The mixture A₂B₂ in a two-dimensional trap, with Coulomb forces

Two bosons A of mass 1 and two bosons B of mass 2 move in ℝ², each with p²/2m + ½mx² (ħ = ω = 1). A pair at distance r has V = 2.25/r for AA, V = 0.75/r for AB and V = 0.25/r for BB. E is the ground-state energy.

Bounds, including those on the pairs' levels, are rounded outwards (lower ones down, upper ones up). The gap and its percentage come from the printed numbers.

The total mass is 2 + 4 = 6. Post's identity makes H − 1 a sum of pair terms ½wp² + ½kr² + V, with k = mm′/6 and w = (m + m′)²/(6mm′). Bazley's projection certifies their levels.
pair | number | k | w | √(wk) | first order | level ≥
AA | 1 | 1/6 | 2/3 | 0.3333 | 0.3333 + 2.8200 | 1.7021
AB | 4 | 1/3 | 3/4 | 0.5000 | 0.5000 + 1.0854 | 1.2711
BB | 1 | 2/3 | 2/3 | 0.6667 | 0.6667 + 0.4431 | 1.0543
So E ≥ 1 + 1.7021 + 4 × 1.2711 + 1.0543 = 8.8408.

The internal kinetic energy of A₂ and B₂ can be reshared, since any normalized mix of pᵢ − P/N, pⱼ − P′/N′ and two species' relative momentum is conjugate to r, with P and P′ their total momenta. A share s from N bosons of total mass M gives like pairs w = 4s/M, and n unlike pairs √w = Σ√(s(N − 1)²/Mn) + √((M + M′)²/6MM′n). A gives 0.37 (was 1/3) to AA and 0.63 (was 2/3) to AB; B gives 0.31 (was 1/3) to AB and 0.69 (was 2/3) to BB (0.54 s to optimize).
pair | w, rounded down | √(wk) | first order | level ≥
AA | 0.37 × 2 ≥ 0.74000 | 0.3512 | 0.3512 + 2.7473 | 1.7171
AB | [√(0.63 × 1/8) + √(0.31 × 1/16) + √(3/16)]² ≥ 0.72732 | 0.4924 | 0.4924 + 1.0938 | 1.2652
BB | 0.69 × 1 ≥ 0.69000 | 0.6782 | 0.6782 + 0.4393 | 1.0637
Now E ≥ 1 + 1.7171 + 4 × 1.2652 + 1.0637 = 8.8416.

From above take exp(−½Σar²), with a = −0.043 for AA, 0.19 for AB and 0.52 for BB. A pair has ⟨r²⟩ = R and ⟨1/r⟩ = √(π/R), where R is its resistance in a network of conductances a. Modes within A have stiffness −2 × 0.043 + 2 × 0.19 = 0.294 and within B have stiffness 2 × 0.19 + 2 × 0.52 = 1.42. Energies are rounded up.
pair | R | (1/2)a(1/m + 1/m′) | (1/2)kR | ⟨V⟩ | all such pairs
AA | 2/0.294 ≈ 6.8027 | −0.0430 | 0.5669 | 1.5291 | 2.0530
AB | (1/2)/0.294 + (1/2)/1.42 + 1/0.7600 ≈ 3.369 | 0.1425 | 0.5615 | 0.7243 | 5.7132
BB | 2/1.42 ≈ 1.4085 | 0.2600 | 0.4695 | 0.3734 | 1.1029
With the centre of mass, E ≤ 9.8691.

So 8.8416 ≤ E ≤ 9.8691. The gap 1.0275 is 21% of the trial state's Σ|⟨V⟩| = 4.80, and resharing gained little. Gaussians of the unrounded widths overshoot the reshared levels by totals of 0.4333 for AA, 0.5142 for AB and 0.0242 for BB, leaving 0.0558 for the trial state's extra kinetic energy and rounding.

Scaling every V gives:
V for AB | A's share to AB | Post | reshared | upper
0.15/r | 0.71 | 5.302 | 5.304 | 5.416
3/r | 0.66 | 17.086 | 17.086 | 21.369